Ising model on the Lieb lattice, with J₁, J₂, J₃ and J₃′

The infinite Lieb lattice consists of the integer points (x, y) with no odd coordinate (type A) or one (type B), with metric R² = x² + y². Each site has a spin σ = ±1, and H = Σ J σᵢσⱼ, counting each pair once, with couplings labelled by symmetry class.

class | R² | example | pairs per site
1 | 1 | (0,0) to (1,0), A–B | 4/3
2 | 2 | (1,0) to (0,1), B–B | 4/3
3 | 4 | (0,0) to (2,0), A–A | 2/3
3′ | 4 | (−1,0) to (1,0), B–B, a site at its midpoint | 2/3

Bound the ground-state energy per site, E₀, for (J₁, J₂, J₃, J₃′) = (6, 4, −3, 4), (−4, 2, −4, 1), (6, 1, 6, 5), (4, 1, 1, −1) and (−6, 4, −1, 1).

With spatial averages C = ⟨σᵢσⱼ⟩, the energy per site is E = (4/3)J₁C₁ + (4/3)J₂C₂ + (2/3)J₃C₃ + (2/3)J₃′C₃′. An inequality that holds in every state of a small cluster can be averaged over all the cluster's symmetry images. That makes it a linear constraint on these moments in any configuration, periodic or not. Below, a, b, c, … are the values on a cluster's sites, in order, and brackets give the classes of their pairs. Each step adds a constraint that the last optimum violates, and minimizes E again. The steps were picked from a wider search, with the final certificate known.

For (6, 4, −3, 4), E = 8C₁ + (16/3)C₂ − 2C₃ + (8/3)C₃′. Term by term, E ≥ −18 at the moments (C₁, C₂, C₃, C₃′) = (−1, −1, 1, −1).
On the right triangle a (0,0), b (1,0), c (0,1) [ab, ac in class 1; bc in 2], ⟨(a+b+c)²⟩ = 3 + 4C₁ + 2C₂ ≥ 1, as the sum is odd, so L₁ = 1 + 2C₁ + C₂ ≥ 0. It was −2 at the last optimum; now linear programming gives E ≥ −10 at (0, −1, 1, −1).
On the right triangle a (−1,0), b (1,0), c (0,1) [ac, bc in 2; ab in 3′], (a+b+c)² ≥ 1 gives L₂ = 1 + 2C₂ + C₃′ ≥ 0. It was −2; now E ≥ −26/3 at (−1/2, 0, 1, −1).
On (−1,0), (0,0), (1,0) [ab, bc in 1; ac in 3′], (a+b+c)² ≥ 1 gives L₃ = 1 + 2C₁ + C₃′ ≥ 0. It was −1; now E ≥ −22/3 at (−1/3, −1/3, 1, −1/3).
On the centred square a (0,−1), b (−1,0), c (0,0), d (1,0), e (0,1) [ac, bc, cd, ce in 1; ab, ad, be, de in 2; ae, bd in 3′], ⟨(a+b+c+d+e)²⟩ = 5 + 8C₁ + 8C₂ + 4C₃′ ≥ 1, so L₄ = 1 + 2C₁ + 2C₂ + C₃′ ≥ 0. It was −2/3; now E ≥ −6 at (−1/2, 0, 1, 0).
The certificate is E + 6 = (4/3)L₁ + (2/3)L₃ + 2L₄ + 2(1 − C₃), in which no term is negative. From above, a search of periodic cells suggests σ = −1 only at (1,0), (0,1), (0,3), with periods (2,2), (2,−2) (6-site √2×√2 cell). Per cell 6 of 8, 4 of 8, 0 of 4 and 2 of 4 pairs are antiparallel, which matches the optimum, so E₀ = −6.
Relative to the ordering energy (a uniformly random configuration’s energy minus this one’s), 6, the gap went 200%, 67%, 44%, 22%, 0, and dropping one constraint reopens it to 22% (L₁), 22% (L₃) or 22% (L₄). For general couplings the multipliers are (2J₁ − 2J₃′)/3 on L₁, (J₁ − 2J₂ + J₃′)/3 on L₃, (2J₂ + J₃′ − J₁)/3 on L₄ and −2J₃/3 on (1 − C₃). Varying J₂ alone, the proof holds for 1 ≤ J₂ ≤ 5. Below 1 the structure is beaten by σ = +1 on type A and σ = −1 on type B, with moments (−1, 1, 1, 1). Above 5 it is beaten by σ = −1 only where x ≡ 1 mod 2 (3-site cell), with moments (0, −1, 1, 1).

For (−4, 2, −4, 1), E = −(16/3)C₁ + (8/3)C₂ − (8/3)C₃ + (2/3)C₃′. With L₁ to L₄, E ≥ −10 at (1, −1, 1, 1).
On the sites of L₁, (b+c−a)² ≥ 1 gives L₅ = 1 − 2C₁ + C₂ ≥ 0. It was −2; now E ≥ −6 at (1, 1, 1, −1).
On the sites of L₃, (a−b+c)² ≥ 1 gives L₆ = 1 − 2C₁ + C₃′ ≥ 0. It was −2; now E ≥ −50/9 at (1/3, −1/3, 1, −1/3).
On the sites of L₄, ⟨(a+b−c+d+e)²⟩ = 5 − 8C₁ + 8C₂ + 4C₃′ ≥ 1, so L₇ = 1 − 2C₁ + 2C₂ + C₃′ ≥ 0. It was −2/3; now E ≥ −16/3 at (1/2, 0, 1, 0).
The certificate is E + 16/3 = 2L₅ + (1/3)L₆ + (1/3)L₇ + (8/3)(1 − C₃). Take σ = −1 only at (0,1), with periods (2,2), (2,−2) (6-site √2×√2 cell). Per cell 2 of 8, 4 of 8, 0 of 4 and 2 of 4 pairs are antiparallel, which matches the optimum, so E₀ = −16/3.
Relative to the ordering energy, 16/3, the gap went 88%, 13%, 4.2%, 0, and dropping one constraint reopens it to 38% (L₅), 13% (L₆) or 4.2% (L₇). For general couplings the multipliers are (−2J₁ − 2J₃′)/3 on L₅, (J₃′ − J₁ − 2J₂)/3 on L₆, (J₁ + 2J₂ + J₃′)/3 on L₇ and −2J₃/3 on (1 − C₃). Varying J₃′ alone, the proof holds for 0 ≤ J₃′ ≤ 4. Below 0 the structure is beaten by σ = +1 everywhere, with moments (1, 1, 1, 1).

For (6, 1, 6, 5), E = 8C₁ + (4/3)C₂ + 4C₃ + (10/3)C₃′. With L₁ to L₇, E ≥ −8 at (−1/2, 0, −1, 0).
On (0,0), (1,0), (2,0) [ab, bc in 1; ac in 3], (a+b+c)² ≥ 1 gives L₈ = 1 + 2C₁ + C₃ ≥ 0. It was −1; now E ≥ −22/3 at (0, 0, −1, −1).
The certificate is E + 22/3 = (8/3)L₃ + (2/3)L₄ + (2/3)L₈ + (10/3)(1 + C₃). Take σ = −1 only where x + y ≡ 0, 1 mod 4 (6-site √2×√2 cell). Per cell 4 of 8, 4 of 8, 4 of 4 and 4 of 4 pairs are antiparallel, which matches the optimum, so E₀ = −22/3.
Relative to the ordering energy, 22/3, the gap went 9.1%, 0, and dropping one constraint reopens it to 9.1% (L₈). Dropping just L₃ or L₄ costs nothing. As C₂ = −(1/2)L₃ + (1/2)L₄, any configuration within ε of E₀ has −(3/16)ε ≤ C₂ ≤ (3/4)ε.

For (4, 1, 1, −1), E = (16/3)C₁ + (4/3)C₂ + (2/3)C₃ − (2/3)C₃′. With L₁ to L₈, E ≥ −4 at (−1, 1, 1, 1).
The certificate is E + 4 = (4/3)L₁ + (2/3)L₈ + (4/3)(1 + C₁) + (2/3)(1 − C₃′). Take σ = +1 on type A and σ = −1 on type B. Per cell 4 of 4, 0 of 4, 0 of 2 and 0 of 2 pairs are antiparallel, which matches the optimum, so E₀ = −4.
Relative to the ordering energy, 4, dropping one constraint reopens the gap to 33% (L₁) or 33% (L₈). For general couplings the multipliers are 4J₂/3 on L₁, 2J₃/3 on L₈, (4J₁ − 8J₂ − 4J₃)/3 on (1 + C₁) and −2J₃′/3 on (1 − C₃′). Varying J₃ alone, the proof holds for 0 ≤ J₃ ≤ 2. Above 2 the structure is beaten by σ = −1 only at (0,0), (1,0), (1,2), with periods (2,2), (2,−2) (6-site √2×√2 cell), with moments (0, −1, −1, 1).

For (−6, 4, −1, 1), E = −8C₁ + (16/3)C₂ − (2/3)C₃ + (2/3)C₃′. With L₁ to L₈, E ≥ −16/3 at (0, −1, 1, 1).
The certificate is E + 16/3 = (8/3)L₅ + (4/3)L₇ + (2/3)(1 − C₃) + (2/3)(1 − C₃′). Take σ = −1 only where x ≡ 1 mod 2 (3-site cell). Per cell 2 of 4, 4 of 4, 0 of 2 and 0 of 2 pairs are antiparallel, which matches the optimum, so E₀ = −16/3.
Relative to the ordering energy, 16/3, dropping one constraint reopens the gap to 50% (L₅). Dropping just L₇ costs nothing. As C₁ = −L₅ + (1/2)L₇ + (1/2)(1 − C₃′), any configuration within ε of E₀ has −(3/8)ε ≤ C₁ ≤ (3/4)ε.

The searches whose results were kept took under 0.01 s, with candidate clusters and inequalities already listed.